5 to 44 fermions held together by a power-law potential in two dimensions

N identical fermions move in the two-dimensional continuum at zero total momentum, with H = Σpᵢ²/2m + Σv(rᵢⱼ) over all pairs and v(r) = r³. Units are ħ = m = 1. They have three spin states. Bound the bottom E of the spectrum when these hold 2 + 2 + 1, 4 + 4 + 4, 9 + 9 + 9 or 15 + 15 + 14 particles.

Bounds are rounded outwards (lower ones down, upper ones up), with each boson energy in the summary rounded up. Gaps come from the printed numbers.

Pairs. At zero total momentum H is the sum over pairs of ap² + v with a = 2/N (Hall–Post), so an even pair is above that operator's lowest even level, and an odd pair above its lowest odd one. Even pairs outnumber odd ones by at most Σ(column − row) over the Young diagram whose columns are the spin populations.
Stars. H is also half the sum, over each choice of a central particle, of the others moving independently around it in ap² + v with a = 1/(N − 1) (Lévy-Leblond). They must fill its levels by Pauli's rule. Let Fₙ be the sum of the lowest n states; labels such as 1p count the levels within a partial wave. A spin state with n particles then contributes [(N − n)Fₙ + nFₙ₋₁]/2.
Upper bounds come from determinants of oscillator orbitals, the lowest being exp(−r²/2s), filled in the order x, y, xx, xy, …. With Q quanta, their internal kinetic energy is (Q + (N − 1))/2s, and their potential energy is a sum of Talmi integrals Iₖ, the means of v in the densities r²ᵏ exp(−r²/2s). As v is convex in r², any tangent α + λr² lies below it, and that solvable problem bounds E from the same side (envelope theory).

N = 2 + 2 + 1. At a = 2/5 the even and odd levels are at least 1.262 and 2.764. The diagram gives 2, so at least 4 of the 10 pairs are odd, and E ≥ 6 × 1.262 + 4 × 2.764 ≥ 18.62. At a = 1/4 the lowest states are at or above 0.952 (1s) and 2.084 (1p ×2), so E ≥ 3 F₂ + 4 F₁ = 3 × 3.036 + 4 × 0.952 ≥ 12.91. The determinant has Q = 2 and ⟨H⟩ = 3/s + (23/4)I₀ + (7/2)I₁ + (3/4)I₂. At s = 0.246, I₀, I₁, … ≈ 0.4588, 1.147, 2.007, so ⟨H⟩ ≈ 12.20 + 8.16 and E ≤ 20.36. The tangent at r = 0.903 has α ≈ −0.3682 and λ ≈ 1.355, so E ≥ 10α + 6√(10λ) ≥ 18.40.

N = 4 + 4 + 4. At a = 1/6 the even and odd levels are at least 0.746 and 1.634. The diagram gives −6, so at least 36 of the 66 pairs are odd, and E ≥ 30 × 0.746 + 36 × 1.634 ≥ 81.2. At a = 1/11 the lowest states are at or above 0.518 (1s), 1.136 (1p ×2) and 1.814 (1d ×2), so E ≥ 12 F₄ + 6 F₃ = 12 × 4.604 + 6 × 2.790 ≥ 71.9. The determinant has Q = 12 and ⟨H⟩ = 11.5/s + (1467/64)I₀ + (465/16)I₁ + (129/32)I₂ + (81/16)I₃ + (315/64)I₄. At s = 0.163, I₀, I₁, … ≈ 0.2474, 0.6186, 1.083, 1.624, 2.233, so ⟨H⟩ ≈ 70.6 + 47.2 and E ≤ 117.8. The tangent at r = 0.865 has α ≈ −0.32361 and λ ≈ 1.2975, so E ≥ 66α + 23√(24λ) ≥ 106.9.

N = 9 + 9 + 9. At a = 2/27 the even and odd levels are at least 0.458 and 1.004. The diagram gives −81, so at least 216 of the 351 pairs are odd, and E ≥ 135 × 0.458 + 216 × 1.004 ≥ 278.6. At a = 1/26 the lowest states are at or above 0.309 (1s), 0.678 (1p ×2), 1.082 (1d ×2), 1.124 (2s), 1.513 (1f ×2) and 1.575 (2p ×2), so E ≥ 27 F₉ + 13.5 F₈ = 27 × 9.554 + 13.5 × 7.979 ≥ 365.6. The determinant has Q = 51 and ⟨H⟩ ≈ 38.5/s + 6365 s^(3/2). At s = 0.11, ⟨H⟩ ≈ 350.0 + 232.2 and E ≤ 582.2. The tangent at r = 0.846 has α ≈ −0.3027 and λ ≈ 1.269, so E ≥ 351α + 77√(54λ) ≥ 531.1.

N = 15 + 15 + 14. At a = 1/22 the even and odd levels are at least 0.3423 and 0.7496. The diagram gives −258, so at least 602 of the 946 pairs are odd, and E ≥ 344 × 0.3423 + 602 × 0.7496 ≥ 569.0. At a = 1/43 the lowest states are at or above 0.2290 (1s), 0.5014 (1p ×2), 0.8006 (1d ×2), 0.8311 (2s), 1.1194 (1f ×2), 1.1649 (2p ×2), 1.4540 (1g ×2), 1.5091 (2d ×2) and 1.5301 (3s), so E ≥ 29 F₁₅ + 30 F₁₄ + 7 F₁₃ = 29 × 15.6890 + 30 × 14.1589 + 7 × 12.6498 ≥ 968.2. The determinant has Q = 116 and ⟨H⟩ ≈ 79.5/s + 23939 s^(3/2). At s = 0.0867, ⟨H⟩ ≈ 917.0 + 611.1 and E ≤ 1528.1. The tangent at r = 0.839 has α ≈ −0.29529 and λ ≈ 1.2585, so E ≥ 946α + 159√(88λ) ≥ 1393.9.

Summary. The first bound puts every pair in the even level. The gap is between the best lower bound and the upper one, relative to the trial state's kinetic energy.
N | no Pauli rule | parity | stars | envelope | upper bound | gap
2 + 2 + 1 | 12.62 | 18.62 | 12.91 | 18.40 | 20.36 | 14% (parity)
4 + 4 + 4 | 49.2 | 81.2 | 71.9 | 106.9 | 117.8 | 15% (envelope)
9 + 9 + 9 | 160.7 | 278.6 | 365.6 | 531.1 | 582.2 | 15% (envelope)
15 + 15 + 14 | 323.8 | 569.0 | 968.2 | 1393.9 | 1528.1 | 15% (envelope)
Subtracting the energy of a Gaussian state of as many bosons proves that antisymmetry costs at least 18.62 − 12.68 = 5.94 for N = 5, 106.9 − 49.5 = 57.4 for N = 12, 531.1 − 161.8 = 369.3 for N = 27 and 1393.9 − 325.3 = 1068.6 for N = 44.